Anticommutation bounds for Ising bonds with mixed axes in a field on a square antiprism

With Pauli matrices X, Y, Z on 8 sites, H is the sum of
−3XᵢXⱼ on i–j = 1–2, 1–4, 2–3, 3–4, 5–6, 5–8, 6–7, 7–8
−3ZᵢZⱼ on i–j = 1–5, 1–6, 2–6, 2–7, 3–7, 3–8, 4–5, 4–8
−Zᵢ on every site
Bound its lowest eigenvalue E₀.

Bounds, including those on the stars' eigenvalues, are rounded outwards (lower ones down, upper ones up). Percentages come from the printed bounds.

The 24 terms alone give E₀ ≥ −16×3 − 8×1 = −56. If strings P anticommute in pairs, (Σ cP)² = Σ c². Split H into such groups, and add up their minima:
  −3X₁X₂ − 3Z₁Z₆ ≥ −√18
  −3X₁X₄ − 3Z₄Z₅ ≥ −√18
  −3X₂X₃ − 3Z₂Z₆ ≥ −√18
  −3X₃X₄ − 3Z₃Z₇ ≥ −√18
  −3X₅X₆ − 3Z₁Z₅ ≥ −√18
  −3X₅X₈ − 3Z₄Z₈ ≥ −√18
  −3X₆X₇ − 3Z₂Z₇ ≥ −√18
  −3X₇X₈ − 3Z₃Z₈ ≥ −√18
  the 8 terms left, one by one, ≥ −8
So E₀ ≥ −8×√18 − 8×1 ≥ −41.942.

Halving some terms between two groups does better:
  −1.5X₁X₂ − 3Z₁Z₅ ≥ −√11.25
  −1.5X₁X₂ − Z₁ ≥ −√3.25
  −1.5X₁X₄ − 3Z₁Z₆ ≥ −√11.25
  −1.5X₁X₄ − Z₄ ≥ −√3.25
  −1.5X₂X₃ − 3Z₂Z₆ ≥ −√11.25
  −1.5X₂X₃ − Z₂ ≥ −√3.25
  −1.5X₃X₄ − 3Z₃Z₇ ≥ −√11.25
  −1.5X₃X₄ − Z₃ ≥ −√3.25
  −1.5X₅X₆ − Z₅ ≥ −√3.25
  −1.5X₅X₆ − Z₆ ≥ −√3.25
  −1.5X₅X₈ − 3Z₄Z₅ ≥ −√11.25
  −1.5X₅X₈ − Z₈ ≥ −√3.25
  −1.5X₆X₇ − 3Z₂Z₇ ≥ −√11.25
  −1.5X₆X₇ − Z₇ ≥ −√3.25
  −1.5X₇X₈ − 3Z₃Z₈ ≥ −√11.25
  −1.5X₇X₈ − 3Z₄Z₈ ≥ −√11.25
So E₀ ≥ −8×√11.25 − 8×√3.25 ≥ −41.256.

Or split H into stars, each with the field on a site and half of each of its bonds. Their lowest eigenvalues are at least −5.001 for {1…8}, so E₀ ≥ −40.008.

From above, take a stabilizer state with Z₁ = Z₂ = Z₃ = Z₄ = Z₅ = Z₆ = Z₇ = Z₈ = +1. Then Z₁Z₅ = Z₁·Z₅ = +1, Z₁Z₆ = Z₁·Z₆ = +1, Z₂Z₆ = Z₂·Z₆ = +1, Z₂Z₇ = Z₂·Z₇ = +1, Z₃Z₇ = Z₃·Z₇ = +1, Z₃Z₈ = Z₃·Z₈ = +1, Z₄Z₅ = Z₄·Z₅ = +1 and Z₄Z₈ = Z₄·Z₈ = +1. The other 8 terms average 0, as each anticommutes with one of these (X₁X₂ with Z₁, X₁X₄ with Z₁, X₂X₃ with Z₂, X₃X₄ with Z₃, X₅X₆ with Z₅, X₅X₈ with Z₅, X₆X₇ with Z₆, X₇X₈ with Z₇). So E₀ ≤ −8×3 − 8×1 = −32.

Diagonalization certifies −34.97721 ≤ E₀ ≤ −34.97720. Relative to that upper bound, the groups are 18% off, the stars 14% and the stabilizer state 8.5%. A moment bound minimizes ⟨H⟩ requiring only ⟨O†O⟩ ≥ 0, for O in the span of 1 and:
  the 24 single Paulis (9 moments after symmetry): E₀ ≥ −48.913, 40% off
  the 24 terms, knowing only which anticommute (Lovász): E₀ ≥ −40.001, 14% off
  the terms, with their true products (22 moments): E₀ ≥ −38.560, 10% off
  + all strings on a site or bond (86 moments, 0.1 s): E₀ ≥ −35.045, 0.19% off
  + products of touching terms (112 moments, 0.2 s): E₀ ≥ −34.9870, 0.028% off
  + products of any two terms (233 moments, 3 s): E₀ ≥ −34.9773, <0.001% off

Uncertified means of each type of term:
term | Lovász | last relaxation | a ground state
XX | 0.600 | 0.294 | 0.294
ZZ | 0.800 | 0.860 | 0.860
Z | 0.800 | 0.911 | 0.911